Ten quantum particles joined as a ring of ten: bounds from springs

Ten distinguishable particles of mass 1, except that number 10 has mass 10, move in the three-dimensional continuum at zero total momentum. They are bonded along 1–2, 1–10, 2–3, 3–4, 4–5, 5–6, 6–7, 7–8, 8–9, 9–10, and H = Σpᵢ²/2mᵢ + Σ_bonds v(r), with ħ = 1. Bound the ground-state energy E for v = ln r and v = r.

Bounds are rounded outwards (lower ones down, upper ones up), and the constants in their formulas in the safe direction. Percentages come from the printed numbers.

If the kinetic energy is at least Σap², with each p conjugate to its bond, then E is at least the sum of the lowest levels e(a) of ap² + v. The naive split divides each particle's 1/2m equally among its bonds. Any springs kr²/2 on the bonds give a split that wastes nothing: if their ground state has ⟨r²⟩ = (3/2)D on a bond, then a = kD²/2 and p = Σₗ⟨rₗ·r⟩pₗ/⟨r²⟩ (optimized Hall–Post). In the tables D, a and e are rounded down in turn, and sums count each bond of a row. For k = 1 the normal modes' z = ω² solve (z² − 3z + 1)(z² − 5z + 5)(5z⁵ − 51z⁴ + 184z³ − 277z² + 155z − 19) = 0, and are 0.167, 0.382, 0.892, 1.38, 2.04, 2.62, 3.19, 3.62, 3.90, so Σω = ΣD ≈ 11.86.
bonds | naive a | D | a
1–2, 8–9 | 1/4 + 1/4 = 1/2 | 1.24011 | 0.76893
1–10, 9–10 | 1/4 + 1/40 = 11/40 | 0.90814 | 0.41235
2–3, 7–8 | 1/4 + 1/4 = 1/2 | 1.25740 | 0.79052
3–4, 6–7 | 1/4 + 1/4 = 1/2 | 1.26142 | 0.79559
4–5, 5–6 | 1/4 + 1/4 = 1/2 | 1.26262 | 0.79710

For v = ln r, scaling gives e(a) ≥ 1.04433 + (ln a)/2. The best springs obey k ∝ 1/D, solved by iteration (0.1 s) and rounded.
bond | naive e | e at k = 1 | tuned k | D | a | e
1–2 (×2) | 0.6977 | 0.9129 | 0.61 | 1.5532 | 0.7357 | 0.8908
1–10 (×2) | 0.3988 | 0.6013 | 1 | 0.9458 | 0.4472 | 0.6419
2–3 (×2) | 0.6977 | 0.9267 | 0.57 | 1.6531 | 0.7788 | 0.9193
3–4 (×2) | 0.6977 | 0.9299 | 0.57 | 1.6671 | 0.7920 | 0.9277
4–5 (×2) | 0.6977 | 0.9309 | 0.56 | 1.6822 | 0.7923 | 0.9279
Summing over bonds gives E ≥ 6.3792 (naive), 8.6034 (k = 1) and 8.6152 (tuned k). Parabolas α + 0.497 kr²/2 that touch v lie above it, so envelope theory gives Σα + (3/2)Σω ≤ 0.6942 + 14.1838 × √0.497, and E ≤ 10.6936. A Gaussian with variances sD has ⟨H⟩ ≤ 3.5460/s + 5 ln s + 5.5668, so E ≤ 8.8488 at s = 0.709. Write it as exp(−ρ²/4s). Any function of this hyperradius ρ sees at most −0.52534∇² + 10 ln ρ − 10.724 in 27 dimensions, the operator that reproduces those terms, so E ≤ 8.8187.
Thus 8.6152 ≤ E ≤ 8.8187. Relative to ⟨T⟩ = 5, the three splits fall short by 49%, 4.3% and 4.1%, and the envelope misses by 37%. Tuning the springs closes 5% of the gap left at k = 1.

For v = r, scaling gives e(a) ≥ 2.3381 a^(1/3). The best springs obey k ∝ 1/√D, solved by iteration (0.09 s) and rounded.
bond | naive e | e at k = 1 | tuned k | D | a | e
1–2 (×2) | 1.855 | 2.14202 | 0.83 | 1.34960 | 0.75588 | 2.12984
1–10 (×2) | 1.520 | 1.74027 | 1 | 0.92327 | 0.42621 | 1.75956
2–3 (×2) | 1.855 | 2.16189 | 0.82 | 1.38611 | 0.78773 | 2.15934
3–4 (×2) | 1.855 | 2.16650 | 0.81 | 1.39943 | 0.79315 | 2.16428
4–5 (×2) | 1.855 | 2.16787 | 0.81 | 1.40164 | 0.79566 | 2.16656
Summing over bonds gives E ≥ 17.880 (naive), 20.75710 (k = 1) and 20.75916 (tuned k). Parabolas α + 0.804 kr²/2 that touch v lie above it, so envelope theory gives Σα + (3/2)Σω ≤ 7.331 + 16.347 × √0.804, and E ≤ 21.989. A Gaussian with variances sD has ⟨H⟩ ≤ 4.0867/s + 18.086 √s, so E ≤ 20.819 at s = 0.589. Functions of its hyperradius see at most −0.60544∇² + 3.5131 ρ in 27 dimensions, so E ≤ 20.811.
Thus 20.75916 ≤ E ≤ 20.811. Relative to the best upper bound, the three splits fall short by 14%, 0.26% and 0.25%, and the envelope misses by 5.7%. Tuning the springs closes 4% of the gap left at k = 1.